First hole band in a continuum model of MoTe₂/WSe₂ at 1°

Take a moiré period of 4.9 nm and a mass of 0.6 mₑ, rounded so that a wave p = (h, j), in reciprocal vectors 60° apart, costs 139|p|² = 139(h² + hj + j²) meV. Summing over g = (1, 0), (−1, 1), (0, −1), and with illustrative couplings, one valley's holes see −22 Σ cos(g·r + 30°). K is (1/3, 1/3). With bands E₁(k) ≤ E₂(k) ≤ …, bound the first one's width W and the gap Δ = min E₂ − max E₁.

Bounds not marked as approximate are rounded outwards (lower ones down, upper ones up), scaled squared distances up and margins down. Percentages and bounds on W and Δ come from the printed numbers.

The potential is at least −57.2, so H ≥ 139|p|² − 57.2. Using that on the waves beyond a cutoff, in the Schur complement, gives a lower matrix to set against Ritz's. At Γ and ±K, combine each wave with its turns by 120°, which takes (1, 0) to (−1, 1), and by 240°, weighted by 1, ωᵐ and ω²ᵐ, with ω = exp(2πi/3). H conserves this rotation index m, and the waves with |p|² ≤ 1/3 give these small matrices:

k | m | diagonal entry | lowest level ≤ | with more waves
Γ | 0 | 0 | 0 | [−5.3, −5.2]
Γ | 1 | – | – | [126.8, 126.9]
Γ | 2 | – | – | [126.8, 126.9]
K | 0 | 139/3 − 22 cos 30° ≈ 27.28 | 27.3 | [24.0, 24.1]
K | 1 | 139/3 − 22 cos 150° ≈ 65.39 | 65.4 | [61.6, 61.7]
K | 2 | 139/3 − 22 cos 270° = 139/3 | 46.4 | [45.4, 45.5]

Time reversal gives −K the levels of K, with m = 1 and 2 exchanged. In the whole zone |k| ≤ 1/√3, and one lower matrix serves for all levels below 120 if the omitted waves lie higher:

waves | omitted waves at least | upper − lower for E₁ and E₂ at the corners
13 | 139(√4 − 1/√3)² − 57.2 ≈ 224 | up to about 1.3
19 | 139(√7 − 1/√3)² − 57.2 ≈ 537 | up to about 0.0062

The symmetry k → −k, the rotations and a mirror with complex conjugation leave 1/12 of the zone, a triangle with corners Γ = (0, 0), M = (1/2, 0) and K = (1/3, 1/3). Cut it into cells, and let μ ≤ E₁ be the lower matrix's least eigenvalue. For any point c, μ − 139|k − c|² is concave in k, so its least value at the corners bounds the whole cell. With rounded entries, four triangles give E₁ ≥ −5.5:

corners | μ there | c | 139 × squared distance to c | least difference
Γ, (1/4, 0), (1/12, 1/12) | −5.3, 2.6, −2.6 | (0.01, 0) | 0.1, 8.1, 2.6 | −5.5
(1/12, 1/12), (1/4, 0), (1/6, 1/6) | −2.6, 2.6, 5.2 | (1/12, 1/12) | 0, 2.9, 2.9 | −2.6
(1/6, 1/6), M, K | 5.2, 18.6, 24.0 | (1/6, 1/6) | 0, 11.6, 11.6 | 5.2
(1/4, 0), M, (1/6, 1/6) | 2.6, 18.6, 5.2 | (0.25, 0.01) | 0.1, 8.4, 2.6 | 2.5

From above, freeze each cell's lowest state at its centre. Its energy is convex in k, so the corners prove E₁ ≤ 30.1:

corners | frozen state's energy there
Γ, M, (1/6, 1/6) | −3.9, 26.8, 5.5
(1/6, 1/6), (1/3, 1/12), (1/4, 1/4) | 5.7, 12.7, 17.4
(1/4, 1/4), (1/3, 1/12), K | 17.2, 14.0, 30.1
(1/3, 1/12), M, K | 15.3, 20.5, 29.4

E₂ is bounded from below like E₁, after adding to the lower matrix a large multiple of the projector on the centre's lowest state, which has rank one. Conversely, E₁ ≤ −5.205 at Γ, E₁ ≥ 24.095 at K and E₂ ≤ 41.207 at M, so Δ ≤ 17.112 and W ≥ 29.300. The slack is the distance to that, as a share of it. Now bisect the worst cell repeatedly, each half keeping its parent's bound if that is better. Here the corner values and distances aren't rounded.

triangles, at most | min E₁ ≥ | max E₁ ≤ | min E₂ ≥ | W ≤ | slack | time
4 | −5.3 | 30.1 | 36.2 | 35.4 | 21% | 69 ms
16 | −5.23 | 24.54 | 41.00 | 29.77 | 1.6% | 0.3 s
64 | −5.224 | 24.101 | 41.203 | 29.325 | 0.085% | 1.2 s

So 29.300 ≤ W ≤ 29.325 and 17.102 ≤ Δ ≤ 17.112 meV. The band is isolated, with Δ/W ≥ 0.58, and has m = 0, 0 and 0 at Γ, K and −K.

As the amplitude varies from its 22 meV, these are the lowest state's m and the least margin by which it lies below the next:

amplitude | Γ | K | −K
2 | 0, by 137 | 0, by 1.7 | 0, by 1.7
6 | 0, by 133 | 0, by 5.3 | 0, by 5.3
20 | 0, by 124 | 0, by 19 | 0, by 19
60 | 0, by 131 | 0, by 65 | 0, by 65